Bounds on ground-state correlations in the Hubbard model with correlated hopping on the orthogonal-dimer chain at n = 9/8

Spin-½ electrons move on an infinite one-dimensional lattice with sites A, B, C and D in each cell. Each cell's bonds, with the far end's cell offset in brackets, are of three types:
  α (sides): A–B, A–C, B–D, C–D, with t = 1, κ = 0.2
  β (dimers): B–C, with t = 0.5, κ = 0.1
  γ (dimers): D–A(1), with t = 0.5, κ = 0.1
Each site has three bonds.

  H = Σ_bonds [−t T_ij + κ(X_ij + X_ji)] + Σ_sites U d_i,

with T_ij = Σ_σ (c†_iσ c_jσ + h.c.), n_i = n_i↑ + n_i↓, d_i = n_i↑ n_i↓ and X_ij = Σ_σ (c†_iσ c_jσ + h.c.) n_i,−σ. Here U = 8. There are n = 9/8 electrons per site, or 9/2 per cell, and e is the ground-state energy per site. What can be proved about ⟨d(B0)⟩ and ⟨n(A0)⟩ and about other local means, in any ground state averaged over the translations and point symmetries of H? Sites are named by position, so B1 is site B of cell 1.

Bounds and proved ranges are rounded outwards (lower ends down, upper ends up). Percentages and ratios come from the printed numbers.

Averaging also over spin rotations changes none of the means bounded here. The state's expectation values (moments) have the given density, and obey four more kinds of constraint. Minimizing and maximizing a mean over all symmetric moments that do so is a semidefinite program, whose dual certifies the range.

Positivity: ⟨O†O⟩ ≥ 0 for every O on one bond, and for all linear combinations of the following. Operators are taken from windows: those of radius 0 to 2, counted in bonds, around the sites A0 B0 hold 2, 5 and 8 sites. The largest supplies c_i; b_i. That of radius 1 supplies S_i; {n_i, n_i²}; c_i c_i; c†_i c_j; c_i c_j; ñ_i c_j; S_i c_j; c†_i c_j c_j; S_i S_j; S_i c_l. Here a pair i, j is a bond; l is two bonds from i; ñ_i = n_i − 1; b_iσ = (2n_i,−σ − 1)c_iσ; S is the spin. Adjoints and all spin components are included. Positivity is also imposed for all O on the sites B0 C0 D0 A1. These involve 810 moments and give e ≥ 0.6481.

Energy: a ground state lies below every trial state. Uncorrelated sites, filled at random so as to minimize just the on-site terms, have energy 1. A Hartree–Fock state in a doubled cell (local spins up to 0.48, a net spin of 0.18 per site, densities that differ by up to 0.28 on equivalent sites) gives e ≤ 0.7432. Matrix-product states of bond dimension 16, 40 and 100 give e ≤ 0.6785, 0.6755 and 0.6752. So the moments' energy is held below 0.6752.

Stationarity: ⟨[H, O]⟩ = 0 for every number-conserving O. A search among O of low degree gave nine independent equations with no new moments, raising the bound to 0.6482. An example follows. We write S_ij = ½ c†_i σ c_j + h.c. (σ being the Pauli matrices) and R_kij = c†_k↑ c†_k↓ (c_i↓ c_j↑ + c_j↓ c_i↑) + h.c.
O = Σ_σ c†_iσ c_jσ − h.c., with i = B1, j = A1, gives after merging equivalent terms
  −2⟨n(A1)⟩ + 0.8⟨d(A1)⟩ + 2⟨n(B1)⟩ − 0.8⟨d(B1)⟩ − 0.5⟨T(A1,B1)⟩ − 8⟨X(A1,B1)⟩ + 8.1⟨X(B1,A1)⟩ − ⟨T(A1,D1)⟩ + 0.2⟨X(A1,D1)⟩ + ⟨T(B1,C1)⟩ − 0.2⟨X(B1,C1)⟩ + 0.5⟨T(D0,B1)⟩ − 0.1⟨X(D0,B1)⟩ − 0.1⟨n(A1) T(B1,C1)⟩ + 0.05⟨n(B1) T(A1,C1)⟩ + 0.4⟨S(A1)·S(B1,C1)⟩ − 0.2⟨S(B1)·S(A1,C1)⟩ − 0.2⟨R(A1,B1,C1)⟩ + 0.1⟨R(B1,A1,C1)⟩ + 0.1⟨n(B1) T(A1,D1)⟩ − 0.4⟨S(B1)·S(A1,D1)⟩ + 0.2⟨R(B1,A1,D1)⟩ − 0.05⟨n(A1) T(D0,B1)⟩ + 0.2⟨S(A1)·S(D0,B1)⟩ − 0.1⟨R(A1,D0,B1)⟩ = 0.
Without stationarity, the moments found at the lowest and highest ⟨d(B0)⟩ make it −0.57 and 0.62.

Stability: the state is a ground state of H − μN for some chemical potential μ, so ⟨O†[H − μN, O]⟩ ≥ 0. This is imposed for linear combinations of one-site operators from the window of radius 1. Since μ is unknown, they have to conserve N. For Hermitian O it is the sum rule ⟨[O, [H, O]]⟩ ≥ 0, and with Y_ij = Σ_σ (c†_iσ c_jσ + h.c.)(n_i,−σ − n_j,−σ)²:
  O = d(B0) gives −0.2⟨X(A0,B0)⟩ + 1.4⟨X(B0,A0)⟩ + 0.2⟨Y(A0,B0)⟩ + 0.3⟨X(B0,C0)⟩ + 0.05⟨Y(B0,C0)⟩ ≥ 0;
  O = n(B0) gives 2⟨T(A0,B0)⟩ − 0.4⟨X(A0,B0)⟩ − 0.4⟨X(B0,A0)⟩ + 0.5⟨T(B0,C0)⟩ − 0.2⟨X(B0,C0)⟩ ≥ 0.

The table has the proved ranges as constraints are added, and then as some are weakened again.
constraints | ⟨d(B0)⟩ | ⟨n(A0)⟩ | seconds
single bonds and energy | 0.000 to 0.457 | 0.818 to 1.432 | 0.1
positivity and energy | 0.055 to 0.198 | 1.064 to 1.219 | 8
+ stationarity | 0.082 to 0.165 | 1.101 to 1.187 | 8
+ stability | 0.082 to 0.165 | 1.101 to 1.187 | 9
all four, with the mean-field ceiling 0.7432 | 0.041 to 0.225 | 1.043 to 1.229 | 10
no energy ceiling | 0.000 to 0.791 | 0.537 to 1.710 | 8
no energy ceiling and no stability | 0.000 to 0.952 | 0.314 to 1.938 | 8
For ⟨d(B0)⟩, stationarity narrows the range by 42%. With no ceiling it is 9.5 times as wide, and there stability cuts 17% of the range. For ⟨n(A0)⟩, stationarity narrows the range by 45%. With no ceiling it is 14 times as wide, and there stability cuts 28% of the range.

With all constraints, and P_ij = c†_i↑ c†_i↓ c_j↓ c_j↑ + h.c., the proved ranges are these, beside uncertified values.
mean | bonds apart | proved range | best trial state | mean field
⟨n(A0)⟩ | 0 | 1.101 to 1.187 | 1.151 | 1.108
⟨n(B0)⟩ | 0 | 1.063 to 1.149 | 1.099 | 1.142
⟨d(B0)⟩ | 0 | 0.082 to 0.165 | 0.117 | 0.150
⟨d(A0)⟩ | 0 | 0.119 to 0.209 | 0.169 | 0.121
⟨T(D0,A1)⟩ | 1 | 0.158 to 0.730 | 0.373 | 0.194
⟨T(B0,C0)⟩ | 1 | −0.103 to 0.355 | 0.198 | 0.283
⟨T(A0,B0)⟩ | 1 | 0.509 to 0.631 | 0.579 | 0.438
⟨T(D0,B1)⟩ | 2 | −0.280 to 0.213 | −0.033 | −0.021
⟨T(A0,D0)⟩ | 2 | −0.583 to 0.199 | −0.417 | 0.211
⟨S(B0)·S(C0)⟩ | 1 | −0.141 to 0.201 | 0.184 | 0.171
⟨S(D0)·S(A1)⟩ | 1 | −0.474 to 0.163 | −0.045 | −0.154
⟨S(A0)·S(B0)⟩ | 1 | −0.340 to −0.089 | −0.294 | −0.060
⟨n(A0) n(B0)⟩ | 1 | 1.217 to 1.260 | 1.233 | 1.241
⟨n(D0) n(A1)⟩ | 1 | 1.185 to 1.409 | 1.303 | 1.212
⟨n(B0) n(C0)⟩ | 1 | 1.122 to 1.344 | 1.195 | 1.283
⟨P(D0,A1)⟩ | 1 | −0.018 to 0.035 | 0.004 | 0.004

The sign of the spin correlation is antiferromagnetic for ⟨S(A0)·S(B0)⟩, and left open for ⟨S(B0)·S(C0)⟩ and ⟨S(D0)·S(A1)⟩. The ranges exclude the mean-field value of ⟨T(A0,B0)⟩, ⟨T(A0,D0)⟩ and ⟨S(A0)·S(B0)⟩. The energy itself is known to 8.3% of the 0.3248 gained over the uncorrelated sites: 0.6482 ≤ e ≤ 0.6752.